A strict-correlation bound on the ground state of three electrons hopping on 8 sites of a square lattice

A finite lattice model has three spin-polarized electrons, at most one per site. The sites are A (1,0), B (0,1), C (1,1), D (2,1), E (3,1), F (0,2), G (1,2), H (2,2):

    A
  B C D E
  F G H

The Coulomb pair energy 100/r is rounded to w = 100, 71, 50, 45, 33, 32 at squared distances r² = 1, 2, 4, 5, 9, 10. A uniform field, adding 30 per unit of the first coordinate, gives the rounded site energies v = A 30, B 0, C 30, D 60, E 90, F 0, G 30, H 60. With n_i counting the particles on site i, the Hamiltonian is Ĥ = T + Σ v_i n_i + W, where W is the total repulsion and T hops with amplitude −t = −15 along the bonds AC, BC, BF, CD, CG, DE, DH, FG, GH. E₀ is its lowest eigenvalue.

Bounds are rounded outwards (lower ones down, upper ones up). Gaps come from the printed numbers.

The pair energies are
   B   C   D   E   F   G   H
A 71 100  71  45  45  50  45
B    100  50  33 100  71  45
C        100  50  71 100  71
D            100  45  71 100
E                 32  45  71
F                    100  50
G                        100

Upper bounds. Without hopping, the best configuration (list of occupied sites) is AFH, with repulsion 45 + 45 + 50 = 140 and site energy 90, so E₀ ≤ 230. A trial vector from diagonalizing 56 states gives E₀ ≤ 199.13, with ⟨n⟩ = A 0.91, B 0.23, C 0.10, D 0.21, E 0.07, F 0.76, G 0.15, H 0.56 (rounding makes them total 2.99). Gaps are relative to the 30.87 that hopping gains.

Lower bounds. For any potential u, Ĥ = (T + Σ (v_i + u_i) n_i) + (W − Σ u_i n_i). The first part describes free fermions, and is at least the sum of its lowest filled levels, which are rounded down here. The second is classical, and is at least its minimum over the 56 configurations.
1. Take u = 0. The filled levels sum to −22.15 + 6.67 + 11.43 = −4.05. The classical minimum is 122, at AEF. So E₀ ≥ 117.95 (gap 263%).
2. Take u = −v, which leaves bare hopping. The filled levels sum to −38.66 − 18.82 − 11.96 = −69.44. The classical minimum is 140 + 90 = 230, at AFH. So E₀ ≥ 160.56 (gap 125%).
3. Take the mean field of the trial occupations, Σ_{j≠i} w_ij ⟨n_j⟩, rounded and shifted: u = (0, 88, 136, 83, 34, 15, 111, 26). The filled levels sum to 10.18 + 28.28 + 78.23 = 116.69. The classical minimum is 192 − 282 = −90, at BDG. So E₀ ≥ 26.69 (gap 559%).
4. Maximize over u, which is Kohn–Sham theory with the strictly correlated functional, and round: u = (53, 86, 98, 53, 0, 67, 65, 32). The filled levels sum to 51.22 + 72.48 + 78.63 = 202.33. The classical minimum is 192 − 204 = −12, at ABG (tied with ADF, AFH, BDG and CEF). So E₀ ≥ 190.33 (gap 29%).

Before u is rounded, mixtures of the free ground states and of the classical minima share one density, A 0.79, B 0.27, C 0.15, D 0.20, E 0.15, F 0.73, G 0.27, H 0.44 (uncertified). The determinant of the filled levels is itself a trial state, with energy at most 204.2. The gap of 8.80 has two sources: the trial vector lies 2.94 above step 4's sum of levels and 5.86 above its classical minimum. Eight of the vector's likeliest configurations are
configuration | repulsion W | Σu | W − Σu above its minimum | probability
AFH | 45 + 45 + 50 = 140 | 152 | 0 | 0.390
ADF | 71 + 45 + 45 = 161 | 173 | 0 | 0.151
ABH | 71 + 45 + 45 = 161 | 171 | 2 | 0.110
AFG | 45 + 50 + 100 = 195 | 185 | 22 | 0.077
AEF | 45 + 45 + 32 = 122 | 120 | 14 | 0.049
ABG | 71 + 50 + 71 = 192 | 204 | 0 | 0.046
CFH | 71 + 71 + 50 = 192 | 197 | 7 | 0.035
ABD | 71 + 71 + 50 = 192 | 192 | 12 | 0.029

Changing the hopping, with u optimized anew and each gap relative to that hopping's gain:
t | E₀ ≥, with u = 0 | E₀ ≥, best u | E₀ ≤ | gap
2 | 148.9 | 228.82 | 229.34 | 79%
5 | 143.3 | 223.33 | 225.88 | 62%
15 | 117.9 | 190.33 | 199.13 | 29%
20 | 101.9 | 170.81 | 181.41 | 22%
50 | −18.1 | 41.95 | 57.87 | 9.2%
200 | −700.3 | −641.02 | −621.32 | 2.3%